H in a magnetic field of 0.5 and in a cavity of radius 5, m = −1: a lower bound from the local energy, built term by term

An electron moves at distance r from a charge 1 fixed at the origin, and at distance ρ from the z axis. A magnetic field of strength 0.5 is parallel to z. In the symmetric gauge, and with spin left out, it adds 0.5²/8 times the squared distance from the axis, and 0.5/2 times the angular momentum about it. A hard wall confines it to r ≤ 5. E is the lowest level with angular momentum −1 about the z axis. In atomic units
  H = −∇²/2 + V, with V = −1/r − 1/4 + ρ²/32.
A large variational calculation gives E ≈ −0.069633 (computed). The task is to prove a lower bound without a basis set.

The configurations are 0 ≤ ρ ≤ r ≤ 5. The lowest state is unique and has no nodes beyond those that its symmetry forces, so it is χ times a function of r and ρ, where χ = x − iy. As ∇²χ = 0, ∇²(χf) = χΔf, where Δf = ∇²f + 2∇χ·∇f/χ. Then
  |∇r|² = 1, |∇ρ|² = 1, ∇r·∇ρ = ρ/r, Δr = 4/r, Δρ = 3/ρ.

The local energy of φ = χ exp(−S) is
  W = Hφ/φ = V + ΔS/2 − |∇S|²/2.
For any state ψ of this form, integration by parts gives ⟨ψ|H − W|ψ⟩ = ∫|∇ψ − ψ∇φ/φ|²/2 ≥ 0, so E ≥ inf W (Barta's inequality). Here S must be finite inside the region. It may have cusps, but no kink across a surface, which would add a delta function to W. W is concave in the coefficients of S, so optimizing them is a convex problem with one constraint for each configuration, and only a few constraints are active. Adding a multiple of f to S changes W at the rate Δf/2 − ∇S·∇f. It can raise the best bound by at most its coefficient times the sum of these rates, weighted by the active constraints' Lagrange multipliers. Limits are for ε → 0⁺. Where W diverges, the constraint is that its leading coefficient is not negative, and the rates are those of that coefficient. The rates use the printed coefficients. Multipliers and optimized values are only computed. The multipliers add up to 1, apart from those where W diverges, and negligible ones are left out. “Proved” means that W ≥ the bound, with its denominators cleared, was verified rigorously for all configurations by Bernstein subdivision. Proved bounds are rounded down, and the gaps and their percentages come from the bounds and E as printed.

Start with S = αr + β ln(25 − r²), for which
  W = (2α − 1)/r − 1/4 + ρ²/32 − 5β/(25 − r²) − 2βr²/(25 − r²)² − (α − 2βr/(25 − r²))²/2.
With β = −0.9 and α = 0.5, E ≥ −0.257 is proved, which leaves a gap of 0.19 to the computed E.
At the optimum, the active constraints are:
  (1) r = 3.44, ρ = 0 (along the axis): multiplier 1
  (2) r = ε, ρ = 0 (at the origin, along the axis): εW → 2α − 1, multiplier 0.2
Constraint (1) lies on ρ = 0, where
  W = (2α − 1)/r − 1/4 − 5β/(25 − r²) − 2βr²/(25 − r²)² − (α − 2βr/(25 − r²))²/2.

Each new term comes from a scan of simple ones, with constants sized from the variational wave function. Every candidate in turn is added, with all the coefficients roughly optimized, and one is picked by how much of the gap it closes, with a penalty for a long Δf. The other candidates shown are sampled afterwards, favouring those that gain, but leaving out any that beat it or nearly tie. Pairs of the candidates shown are tried too, though some may be skipped. A pair is kept only if it looks clearly better than those tried that include the term picked and have no tiny coefficient. The search also tries dropping a term that it added earlier, or changing any constant in it. These tries are reported only when they are adopted.

Round 1. About 70 candidates are tried for a term γf, including these:
  f = ρ²/(r(10 + r)), Δf = 8/(r(10 + r)) − 6ρ²/(r³(10 + r)) − 6ρ²/(r²(10 + r)²) + 2ρ²/(r(10 + r)³).
  f = ρ⁶, Δf = 48ρ⁴.
  f = ρ², Δf = 8.
  f = ln(20 + ρ²), Δf = 8/(20 + ρ²) − 4ρ²/(20 + ρ²)².
  f = ρ⁴/r, Δf = 24ρ²/r − 10ρ⁴/r³.
  f = ρ⁴/(2 + r)³, Δf = 24ρ²/(2 + r)³ − 36ρ⁴/(r(2 + r)⁴) + 12ρ⁴/(2 + r)⁵.
With all the coefficients optimized again:
  f | rates at (1), (2) | weighted sum | best γ | bound
  ρ²/(r(10 + r)) | 0.087, 0.4 | 0.17 | 1.6 | −0.165
  ρ⁶ | 0, 0 | 0 | no gain (meaning under about 1% of what is left to gain)
  ρ² | 4, 0 | 4 | 0.046 | −0.086
  ln(20 + ρ²) | 0.2, 0 | 0.2 | 1.0 | −0.091
  ρ⁴/r | 0, 0 | 0 | no gain
  ρ⁴/(2 + r)³ | 0, 0 | 0 | no gain
Keep ρ², so that S = αr + β ln(25 − r²) + γρ².
With γ = 0.046, β = −0.76 and α = 0.52, E ≥ −0.0868 is proved, which leaves a gap of 0.017.
At the optimum, the active constraints are:
  (1) r = 1.97, ρ = 1.97 (perpendicular to the axis): multiplier 0.81
  (2) r = 3.1, ρ = 0 (along the axis): multiplier 0.12
  (3) r = 4.44, ρ = 4.44 (perpendicular to the axis): multiplier 0.07
Constraint (1) lies on r = ρ, where
  W = (2α − 1)/ρ + 4γ − 1/4 + ρ²/32 − 5β/(25 − ρ²) − 2βρ²/(25 − ρ²)² − (α + 2γρ − 2βρ/(25 − ρ²))²/2.

Round 2. About 70 candidates are tried for a term δf, including these:
  f = ln(5 + ρ), Δf = 3/(ρ(5 + ρ)) − 1/(5 + ρ)².
  f = r²/(2 + r²), Δf = 4(10 + r²)/(2 + r²)³.
  f = ρ²/r, Δf = 8/r − 6ρ²/r³.
  f = r/(20 + ρ²), Δf = 80(20 − 2r² + ρ²)/(r(20 + ρ²)³).
  f = r²/(10 + r), Δf = 10/(10 + r) − 8r/(10 + r)² + 2r²/(10 + r)³.
With all the coefficients optimized again:
  f | rates at (1), (2), (3) | weighted sum | best δ | bound
  ln(5 + ρ) | −0.022, +∞, −0.20 | +∞ | 0.0088 | −0.0859
  r²/(2 + r²) | −0.056, −0.051, −0.077 | −0.057 | −0.098 | −0.0814
  ρ²/r | −0.34, 1.3, −2.0 | −0.26 | −0.012 | −0.0837
  r/(20 + ρ²) | 0.00020, −0.040, −0.00036 | −0.0047 | −2.5 | −0.0775
  r²/(10 + r) | 0.11, −0.031, −0.88 | 0.024 | 0.10 | −0.0838
Keep r/(20 + ρ²), so that S = αr + β ln(25 − r²) + γρ² + δr/(20 + ρ²).
With δ = −2.5, γ = 0.035, β = −0.72 and α = 0.641, E ≥ −0.0779 is proved, which leaves a gap of 0.0083.
At the optimum, the active constraints are:
  (1) r = 1.72, ρ = 1.72 (perpendicular to the axis): multiplier 0.69
  (2) r = 3.84, ρ = 2.84 (at 48° to the axis): multiplier 0.29
  (3) r = 4.4, ρ = 4.4 (perpendicular to the axis): multiplier 0.02

Round 3. About 60 candidates are tried for a term ηf, including these:
  f = ρ⁴/(2 + r²), Δf = 24ρ²/(2 + r²) − 26ρ⁴/(2 + r²)² + 8r²ρ⁴/(2 + r²)³.
  f = ρ²/(2 + r²), Δf = 8/(2 + r²) − 18ρ²/(2 + r²)² + 8r²ρ²/(2 + r²)³.
  f = ρ⁴/(5 + r²), Δf = 24ρ²/(5 + r²) − 26ρ⁴/(5 + r²)² + 8r²ρ⁴/(5 + r²)³.
  f = r³, Δf = 18r.
  f = ρ²/(1 + r)², Δf = 8/(1 + r)² − 16ρ²/(r(1 + r)³) + 6ρ²/(1 + r)⁴.
  f = ρ²/(r(2 + r)), Δf = 8/(r(2 + r)) − 6ρ²/(r³(2 + r)) − 6ρ²/(r²(2 + r)²) + 2ρ²/(r(2 + r)³).
  f = r²/(20 + r²), Δf = 40(100 + r²)/(20 + r²)³.
With all the coefficients optimized again:
  f | rates at (1), (2), (3) | weighted sum | best η | bound
  ρ⁴/(2 + r²) | 1.1, −0.0037, −15 | 0.46 | 0.00087 | −0.0772
  ρ²/(2 + r²) | −0.21, 0.0015, −0.12 | −0.15 | −0.0063 | −0.0769
  ρ⁴/(5 + r²) | 1.2, −0.11, −14 | 0.52 | 0.0012 | −0.0770
  r³ | 8.4, −22, −81 | −2.2 | −0.00091 | −0.0762
  ρ²/(1 + r)² | −0.12, −0.011, −0.13 | −0.089 | −0.0088 | −0.0771
  ρ²/(r(2 + r)) | −0.14, −0.0045, −0.12 | −0.10 | −0.0065 | −0.0771
  r²/(20 + r²) | 0.067, −0.11, −0.20 | 0.010 | 0.089 | −0.0767
Keep r³, so that S = αr + β ln(25 − r²) + γρ² + δr/(20 + ρ²) + ηr³.
With η = −0.0009, δ = −3.4, γ = 0.033, β = −0.758 and α = 0.6795, E ≥ −0.0762 is proved, which leaves a gap of 0.0066.
At the optimum, the active constraints are:
  (1) r = 2.24, ρ = 2 (at 63° to the axis): multiplier 0.74
  (2) r = 1.24, ρ = 0 (along the axis): multiplier 0.12
  (3) r = 3.76, ρ = 2.97 (at 52° to the axis): multiplier 0.07
  (4) r = 4.36, ρ = 4.36 (perpendicular to the axis): multiplier 0.07

Round 4. About 60 candidates are tried for a term ζf, including these:
  f = r²ρ²/(2 + r²), Δf = 8r²/(2 + r²) + 18ρ²/(2 + r²) − 26r²ρ²/(2 + r²)² + 8r⁴ρ²/(2 + r²)³.
  f = rρ², Δf = 8r + 8ρ²/r.
  f = ρ²/(1 + r), Δf = 8/(1 + r) − 8ρ²/(r(1 + r)²) + 2ρ²/(1 + r)³.
  f = ρ²/(20 + r²), Δf = 8/(20 + r²) − 18ρ²/(20 + r²)² + 8r²ρ²/(20 + r²)³.
  f = ρ²/(2 + r²).
With all the coefficients optimized again:
  f | rates at (1), (2), (3), (4) | weighted sum | best ζ | bound
  r²ρ²/(2 + r²) | 0.93, 1.7, −2.6, −13 | −0.20 | −0.0062 | −0.0756
  rρ² | 5.5, 5.0, −12, −80 | −1.8 | −0.0012 | −0.0753
  ρ²/(1 + r) | 0.0057, 1.8, −0.39, −1.7 | 0.074 | 0.013 | −0.0754
  ρ²/(20 + r²) | 0.0034, 0.19, −0.060, −0.22 | 0.0057 | 0.12 | −0.0757
  ρ²/(2 + r²) | −0.075, 1.1, −0.024, −0.12 | 0.066 | 0.012 | −0.0756
Keep rρ², so that S = αr + β ln(25 − r²) + γρ² + δr/(20 + ρ²) + ηr³ + ζrρ².
With ζ = −0.001, η = −0.0012, δ = −3.7, γ = 0.033, β = −0.838 and α = 0.6872, E ≥ −0.0755 is proved, which leaves a gap of 0.0059.
At the optimum, the active constraints are:
  (1) r = 2.22, ρ = 2.04 (at 67° to the axis): multiplier 0.8
  (2) r = 4.1, ρ = 3.24 (at 52° to the axis): multiplier 0.11
  (3) r = 0.9, ρ = 0 (along the axis): multiplier 0.07
  (4) r = 4.5, ρ = 4.5 (perpendicular to the axis): multiplier 0.02

Round 5. About 55 candidates are tried for a term κf, including these:
  f = ln(5 + ρ²), Δf = 8/(5 + ρ²) − 4ρ²/(5 + ρ²)².
  f = r²/(5 + r²), Δf = 10(25 + r²)/(5 + r²)³.
  f = r², Δf = 10.
  f = ρ²/(0.5 + ρ), Δf = 8/(0.5 + ρ) − 7ρ/(0.5 + ρ)² + 2ρ²/(0.5 + ρ)³.
  f = rρ²/(20 + r²), Δf = 8r/(20 + r²) + 8ρ²/(r(20 + r²)) − 22rρ²/(20 + r²)² + 8r³ρ²/(20 + r²)³.
  f = ρ⁴/(20 + r²), Δf = 24ρ²/(20 + r²) − 26ρ⁴/(20 + r²)² + 8r²ρ⁴/(20 + r²)³.
The rates are left out, because not all their weighted sums are reliable.
With all the coefficients optimized again:
  f | best κ | bound
  ln(5 + ρ²) | −0.020 | −0.0751
  r²/(5 + r²) | −0.042 | −0.0751
  r² | 0.00093 | −0.0752
  ρ²/(0.5 + ρ) | 0.00091 | −0.0752
  rρ²/(20 + r²) | 0.14 | −0.0743
  ρ⁴/(20 + r²) | 0.014 | −0.0744
Some of their pairs, including the one that looked best, as κf + νg:
  f | g | best κ, ν | bound
  ln(5 + ρ²) | rρ²/(20 + r²) | −0.018, 0.12 | −0.0741
  ρ²/(0.5 + ρ) | ρ⁴/(20 + r²) | 0.0093, 0.022 | −0.0737
  rρ²/(20 + r²) | ρ⁴/(20 + r²) | 0.096, 0.0062 | −0.0742
  r² | rρ²/(20 + r²) | −0.0035, 0.17 | −0.0741
Keep ρ²/(0.5 + ρ) and ρ⁴/(20 + r²), so that S = αr + β ln(25 − r²) + γρ² + δr/(20 + ρ²) + ηr³ + ζrρ² + κρ²/(0.5 + ρ) + νρ⁴/(20 + r²).
With ν = 0.02, κ = 0.008, ζ = −0.0045, η = −0.0009, δ = −4.7, γ = 0.0284, β = −0.874 and α = 0.735, E ≥ −0.0738 is proved, which leaves a gap of 0.0042.
At the optimum, the active constraints are:
  (1) r = 2.4, ρ = 2.4 (perpendicular to the axis): multiplier 0.49
  (2) r = 3.3, ρ = 2.2 (at 42° to the axis): multiplier 0.27
  (3) r = 1.32, ρ = 0.91 (at 44° to the axis): multiplier 0.21
  (4) r = 4.5, ρ = 4.5 (perpendicular to the axis): multiplier 0.03
  (5) r = ε, ρ = 0 (at the origin, along the axis): εW → 2α + δ/10 − 1, multiplier 0.023

Round 6. About 25 candidates are tried for a term τf, including these:
  f = ρ²/(2 + r²).
  f = ln(2 + r² − ρ²), Δf = 2/(2 + r² − ρ²) − 4r²/(2 + r² − ρ²)² + 4ρ²/(2 + r² − ρ²)².
  f = ρ⁶.
  f = r²/(10 + r).
  f = ρ²/r.
  f = ρ⁴/(2 + r)³.
With all the coefficients optimized again:
  f | rates at (1), (2), (3), (4), (5) | weighted sum | best τ | bound
  ρ²/(2 + r²) | −0.21, 0.071, 0.51, −0.13, 0 | 0.019 | 0.014 | −0.0735
  ln(2 + r² − ρ²) | 0.5, −0.47, −0.16, 0.5, 0 | 0.10 | 0.0026 | −0.0735
  ρ⁶ | 350, 310, 15, −17000, 0 | −250 | −0.0000062 | −0.0726
  r²/(10 + r) | 0.0148, −0.145, 0.258, −1.03, 0 | −0.0086 | no gain
  ρ²/r | −0.52, 0.19, 1.6, −2.2, 4 | 0.16 | no gain
  ρ⁴/(2 + r)³ | −0.093, 0.12, 0.18, −1.4, 0 | −0.017 | −0.043 | −0.0732
Keep ρ⁶, so that S = αr + β ln(25 − r²) + γρ² + δr/(20 + ρ²) + ηr³ + ζrρ² + κρ²/(0.5 + ρ) + νρ⁴/(20 + r²) + τρ⁶.
With τ = −0.000006, ν = 0.025, κ = 0.014, ζ = −0.0039, η = −0.0008, δ = −4, γ = 0.027, β = −0.895 and α = 0.7, E ≥ −0.0727 is proved, which leaves a gap of 0.0031.

In all, S = 0.7r − 0.895 ln(25 − r²) + 0.027ρ² − 4r/(20 + ρ²) − 0.0008r³ − 0.0039rρ² + 0.014ρ²/(0.5 + ρ) + 0.025ρ⁴/(20 + r²) − 0.000006ρ⁶
gives E ≥ −0.0727. The gap is 1.6% of the first one. Optimized, all the terms give −0.0726, and leaving out one that was added earlier would give:
  without ρ²: −0.0758
  without r/(20 + ρ²): −0.0765
  without r³: −0.0733
  without rρ²: −0.0741
  without ρ²/(0.5 + ρ): −0.0738
  without ρ⁴/(20 + r²): −0.0752